Two electrons in CH₃⁷⁺, with neighbouring nuclei 0.4 bohr apart

Nuclei of charges 6, 1, 1 and 1 are fixed with the last three 0.4 bohr from the first, along perpendicular axes. In atomic units and in the continuum, an electron has h = −∇²/2 − Σ Zₖ/rₖ. Bound the lowest level E of H = h₁ + h₂ + 1/r₁₂.

Final and intermediate bounds are rounded outwards (lower ones down, upper ones up). Gaps come from the printed bounds.

1. The united atom. Sharing the kinetic energy and the repulsion as 2/3, 1/9, 1/9, 1/9 makes H an average of ions of charge 9. Their bare ground state has ⟨r₁₂⟩ = 35/144, so Bazley's projection gives E ≥ −81 + min(144/35, 243/8) = −2691/35 ≥ −76.89.

2. The two lowest levels e₁ and e₂ of h. With K = (κ² − ∇²)/2, each 1/rₖ is K/κ on e^(−κrₖ) and at most K/(2κ) on its K-orthogonal complement (Coulomb Sturmians). In K's inner product their normalized overlap is S = (1 + κd)e^(−κd) at distance d. So h's nth level is at least −κ²/2 if Σ Zₖ + λₙ ≤ 2κ, where λₙ is the nth largest eigenvalue of SₖₗZₗ.
At κ = 7.6, S is at most 0.1933 (d = 0.4) and 0.0720 (d = 0.4√2), and λ₁ is at most the largest row sum with the weights 1, 0.23, 0.23, 0.23:
nucleus 1: 6 + 0.69·0.1933 ≤ 6.134
nuclei 2, 3 and 4: 1 + (6·0.1933 + 0.46·0.0720)/0.23 ≤ 6.187
As 9 + 6.187 ≤ 2·7.6, e₁ ≥ −7.6²/2 = −28.88.
At κ = 5.21, S, rounded up by less than 0.001, is 0.384 and 0.208, and by interlacing λ₂ is at most the largest absolute row sum after removing nucleus 1:
nuclei 2, 3 and 4: 1 + 2·0.208 = 1.416
As 9 + 1.416 ≤ 2·5.21, e₂ ≥ −13.58. Without repulsion, E ≥ −2·28.88 = −57.76.

3. Projecting on the unknown orbital. With Δ = e₂ − e₁, the dipole sum rule limits each coordinate's variance in h's ground state to 1/(2Δ), so ⟨r₁₂⟩ ≤ √(3/Δ) for two electrons in it. Bazley's bound 2e₁ + min(√(Δ/3), Δ) rises with both levels, so their lower bounds may stand in.
E ≥ −2·28.88 + min(√(15.3/3), 15.3) ≥ −55.51.

4. A trial state. Put both electrons in e^(−s) at nucleus 1, with s = 5.8r. Its kinetic energy is (1/2)·5.8², its self-repulsion is (5/8)·5.8, and its potential is 5.8·v(s), with v = 1/s − (1/s + 1)e^(−2s).
Charge 6 at the centre: v = 1.
Charge 3 at distance 0.4: s = 2.32 and v ≥ 0.41721.
So E ≤ 5.8² − 11.6·(6 + 3·0.41721) + (5/8)·5.8 ≤ −46.85.

Result: −55.51 ≤ E ≤ −46.85. Relative to the trial state's total binding, 46.85, the gaps are 64.1% (united atom), 23.3% (no repulsion) and 18.5% (sum rule). A Gaussian basis gives e₁ ≈ −25.42 and e₂ ≈ −9.73 (uncertified), with which step 3 would give −48.55. Every triplet lies above −28.88 − 13.58 = −42.46, so at least 4.39 above E.

Second case. Nuclei of charges 6, 1, 1 and 1 are fixed with the last three 0.8 bohr from the first, along perpendicular axes.

1. The united atom. As in the last case.

2. The two lowest levels e₁ and e₂ of h.
At κ = 7.51, S is at most 0.0173 (d = 0.8) and 0.0020 (d = 0.8√2), and λ₁ is at most the largest row sum with the weights 1, 0.021, 0.021, 0.021:
nucleus 1: 6 + 0.063·0.0173 ≤ 6.002
nuclei 2, 3 and 4: 1 + (6·0.0173 + 0.042·0.0020)/0.021 ≤ 5.947
As 9 + 6.002 ≤ 2·7.51, e₁ ≥ −7.51²/2 ≥ −28.21.
At κ = 5.03, S, rounded up by less than 0.001, is 0.090 and 0.023, and by interlacing λ₂ is at most the largest absolute row sum after removing nucleus 1:
nuclei 2, 3 and 4: 1 + 2·0.023 = 1.046
As 9 + 1.046 ≤ 2·5.03, e₂ ≥ −12.66. Without repulsion, E ≥ −2·28.21 = −56.42.

3. Projecting on the unknown orbital.
E ≥ −2·28.21 + min(√(15.55/3), 15.55) ≥ −54.15.

4. A trial state. Put both electrons in e^(−s) at nucleus 1, with s = 5.7r. Its kinetic energy is (1/2)·5.7², its self-repulsion is (5/8)·5.7, and its potential is 5.7·v(s), with v = 1/s − (1/s + 1)e^(−2s).
Charge 6 at the centre: v = 1.
Charge 3 at distance 0.8: s = 4.56 and v ≥ 0.21916.
So E ≤ 5.7² − 11.4·(6 + 3·0.21916) + (5/8)·5.7 ≤ −39.84.

Result: −54.15 ≤ E ≤ −39.84. Relative to the trial state's total binding, 39.84, the gaps are 93.0% (united atom), 41.6% (no repulsion) and 35.9% (sum rule). A Gaussian basis gives e₁ ≈ −21.76 and e₂ ≈ −8.62 (uncertified), with which step 3 would give −41.43.

Third case. Nuclei of charges 6, 1, 1 and 1 are fixed with the last three 1.1 bohr from the first, along perpendicular axes.

1. The united atom. As in the last case.

2. The two lowest levels e₁ and e₂ of h.
At κ = 7.51, S is at most 0.0024 (d = 1.1) and 0.0002 (d = 1.1√2), and λ₁ is at most the largest row sum with the weights 1, 0.01, 0.01, 0.01:
nucleus 1: 6 + 0.03·0.0024 ≤ 6.001
nuclei 2, 3 and 4: 1 + (6·0.0024 + 0.02·0.0002)/0.01 ≤ 2.441
As 9 + 6.001 ≤ 2·7.51, e₁ ≥ −7.51²/2 ≥ −28.21.
At κ = 5.01, S, rounded up by less than 0.001, is 0.027 and 0.004, and by interlacing λ₂ is at most the largest absolute row sum after removing nucleus 1:
nuclei 2, 3 and 4: 1 + 2·0.004 = 1.008
As 9 + 1.008 ≤ 2·5.01, e₂ ≥ −12.56. Without repulsion, E ≥ −2·28.21 = −56.42.

3. Projecting on the unknown orbital.
E ≥ −2·28.21 + min(√(15.65/3), 15.65) ≥ −54.14.

4. A trial state. Put both electrons in e^(−s) at nucleus 1, with s = 5.7r. Its kinetic energy is (1/2)·5.7², its self-repulsion is (5/8)·5.7, and its potential is 5.7·v(s), with v = 1/s − (1/s + 1)e^(−2s).
Charge 6 at the centre: v = 1.
Charge 3 at distance 1.1: s = 6.27 and v ≥ 0.15948.
So E ≤ 5.7² − 11.4·(6 + 3·0.15948) + (5/8)·5.7 ≤ −37.80.

Result: −54.14 ≤ E ≤ −37.80. Relative to the trial state's total binding, 37.80, the gaps are 103% (united atom), 49.3% (no repulsion) and 43.2% (sum rule). A Gaussian basis gives e₁ ≈ −20.73 and e₂ ≈ −7.74 (uncertified), with which step 3 would give −39.38.